Energy bounds for the spin-½ Ising–XX chain with bonds from the substitution A → AB, B → BAA

An infinite chain has spins Sₙ of length ½ (ħ = 1). A bond of type A adds 0.75 SᶻₙSᶻₙ₊₁ to H, and one of type B adds SˣₙSˣₙ₊₁ + SʸₙSʸₙ₊₁. The letters are those of the infinite word that A → AB, B → BAA generates. Bound the ground-state energy per site, e.

Bounds are rounded outwards (lower ones down, upper ones up). Gaps come from the printed bounds.

The word begins ABBAABAAABABBAAABABABBAA. The letter counts transform by [[1, 2], [1, 1]], with leading eigenvalue 1 + √2, so A and B have frequencies 2 − √2 and −1 + √2. Counting longer words in the substituted ones gives theirs likewise. Share each term equally among the windows of three spins that hold it. H is the sum of the windows' operators, so e is at least the mean of their lowest levels.

bonds | frequency | operator | lowest level
AA | (2 − √2)/2 | 0.375 Sᶻ₁Sᶻ₂ + 0.375 Sᶻ₂Sᶻ₃ | −0.1875
AB | (2 − √2)/2 | 0.375 Sᶻ₁Sᶻ₂ + 0.5 (Sˣ₂Sˣ₃ + Sʸ₂Sʸ₃) | −√73/32 ≈ −0.2670
BA | (2 − √2)/2 | 0.5 (Sˣ₁Sˣ₂ + Sʸ₁Sʸ₂) + 0.375 Sᶻ₂Sᶻ₃ | −√73/32 ≈ −0.2670
BB | (−4 + 3√2)/2 | 0.5 (Sˣ₁Sˣ₂ + Sʸ₁Sʸ₂) + 0.5 (Sˣ₂Sˣ₃ + Sʸ₂Sʸ₃) | −√2/4 ≈ −0.3536

So e ≥ −0.2543.

On four spins equal shares give −0.2490. Shares may depend on the word, if they still add up along the chain. These optimized and rounded ones do better:

bonds | frequency | operator | lowest level
AAA | (−4 + 3√2)/2 | 0.75 Sᶻ₂Sᶻ₃ | −0.1875
AAB | 3 − 2√2 | 0.5 Sᶻ₂Sᶻ₃ + 0.25 (Sˣ₃Sˣ₄ + Sʸ₃Sʸ₄) | −√2/8 ≈ −0.1768
ABA | 3 − 2√2 | 0.25 Sᶻ₁Sᶻ₂ + 0.5 (Sˣ₂Sˣ₃ + Sʸ₂Sʸ₃) + 0.25 Sᶻ₃Sᶻ₄ | −√5/8 ≈ −0.2795
ABB | (−4 + 3√2)/2 | 0.25 Sᶻ₁Sᶻ₂ + 0.5 (Sˣ₂Sˣ₃ + Sʸ₂Sʸ₃) + 0.25 (Sˣ₃Sˣ₄ + Sʸ₃Sʸ₄) | −0.3004
BAA | 3 − 2√2 | 0.25 (Sˣ₁Sˣ₂ + Sʸ₁Sʸ₂) + 0.5 Sᶻ₂Sᶻ₃ | −√2/8 ≈ −0.1768
BAB | (−4 + 3√2)/2 | 0.25 (Sˣ₁Sˣ₂ + Sʸ₁Sʸ₂) + 0.25 Sᶻ₂Sᶻ₃ + 0.25 (Sˣ₃Sˣ₄ + Sʸ₃Sʸ₄) | −√17/16 ≈ −0.2577
BBA | (−4 + 3√2)/2 | 0.25 (Sˣ₁Sˣ₂ + Sʸ₁Sʸ₂) + 0.5 (Sˣ₂Sˣ₃ + Sʸ₂Sʸ₃) + 0.25 Sᶻ₃Sᶻ₄ | −0.3004

So e ≥ −0.2356.

On five spins equal shares give −0.2418. These optimized and rounded ones do better:

bonds | frequency | operator | lowest level
AAAB | (−4 + 3√2)/2 | 0.4 Sᶻ₂Sᶻ₃ | −0.1
AABA | (−4 + 3√2)/2 | 0.4 Sᶻ₂Sᶻ₃ + 0.3 (Sˣ₃Sˣ₄ + Sʸ₃Sʸ₄) | −√13/20 ≈ −0.1803
AABB | (10 − 7√2)/2 | 0.75 Sᶻ₂Sᶻ₃ + 0.7 (Sˣ₃Sˣ₄ + Sʸ₃Sʸ₄) + 0.35 (Sˣ₄Sˣ₅ + Sʸ₄Sʸ₅) | −0.4774
ABAA | (10 − 7√2)/2 | 0.35 Sᶻ₁Sᶻ₂ + 0.7 (Sˣ₂Sˣ₃ + Sʸ₂Sʸ₃) + 0.75 Sᶻ₃Sᶻ₄ | −√317/40 ≈ −0.4451
ABAB | (−4 + 3√2)/2 | 0.35 Sᶻ₁Sᶻ₂ + 0.55 (Sˣ₂Sˣ₃ + Sʸ₂Sʸ₃) + 0.25 Sᶻ₃Sᶻ₄ + 0.05 (Sˣ₄Sˣ₅ + Sʸ₄Sʸ₅) | −0.3255
ABBA | (−4 + 3√2)/2 | 0.15 (Sˣ₂Sˣ₃ + Sʸ₂Sʸ₃) + 0.35 (Sˣ₃Sˣ₄ + Sʸ₃Sʸ₄) + 0.4 Sᶻ₄Sᶻ₅ | −0.2338
BAAA | (−4 + 3√2)/2 | 0.35 Sᶻ₃Sᶻ₄ | −0.0875
BAAB | (10 − 7√2)/2 | 0 | 0
BABA | (10 − 7√2)/2 | 0.15 (Sˣ₁Sˣ₂ + Sʸ₁Sʸ₂) + 0.15 Sᶻ₂Sᶻ₃ + 0.25 (Sˣ₃Sˣ₄ + Sʸ₃Sʸ₄) | −√265/80 ≈ −0.2035
BABB | −7 + 5√2 | 0.15 (Sˣ₁Sˣ₂ + Sʸ₁Sʸ₂) + 0.5 Sᶻ₂Sᶻ₃ + 0.65 (Sˣ₃Sˣ₄ + Sʸ₃Sʸ₄) + 0.35 (Sˣ₄Sˣ₅ + Sʸ₄Sʸ₅) | −0.4695
BBAA | (−4 + 3√2)/2 | 0.15 (Sˣ₁Sˣ₂ + Sʸ₁Sʸ₂) + 0.3 (Sˣ₂Sˣ₃ + Sʸ₂Sʸ₃) + 0.35 Sᶻ₃Sᶻ₄ | −0.2094

So e ≥ −0.2279.

From above, cut the chain into blocks in symmetrized ground states, so that cut bonds average to zero. For example, open blocks have ground energies −0.188 for A, −0.500 for B, −0.563 for AAA, −0.722 for AAB, −0.625 for ABA, −0.826 for ABB and −1.017 for BAB. Optimized cuts give e ≤ −0.182 for blocks of up to 2 spins, −0.204 for 4, −0.213 for 6, −0.2173 for 8, −0.2199 for 10, −0.2204 for 12 and −0.2212 for 14. With up to six, the main blocks are BBAA (36% of the spins), BBAAB (18%) and BAAAB (13%). After 8 substitutions A and B become blocks of 985 and 1393 spins that tile the chain with the frequencies of A and B. On them, matrix-product states of bond dimension 16 have energies of at most −221.82 and −313.74, so the mean energy over the mean length gives e ≤ −0.22521.

In the optimized lower bounds below, each window may pass to the next any operator on their common spins, which can beat the shares printed above. A gap is the distance to −0.22521, as a fraction of |e| ≈ 0.22521.

spins | words | equal shares | gap | optimized | gap | time
3 | 4 | −0.2543 | 13% | −0.2543 | 13% | 0.1 s
4 | 7 | −0.2490 | 11% | −0.2308 | 2.5% | 0.4 s
5 | 11 | −0.2418 | 7.4% | −0.2265 | 0.57% | 1 s
6 | 15 | −0.239 | 6.1% | −0.22622 | 0.45% | 3 s

Hence −0.22622 ≤ e ≤ −0.22521. The lower bound comes from the optimized windows of six spins in this table, by a separate certificate that is not printed.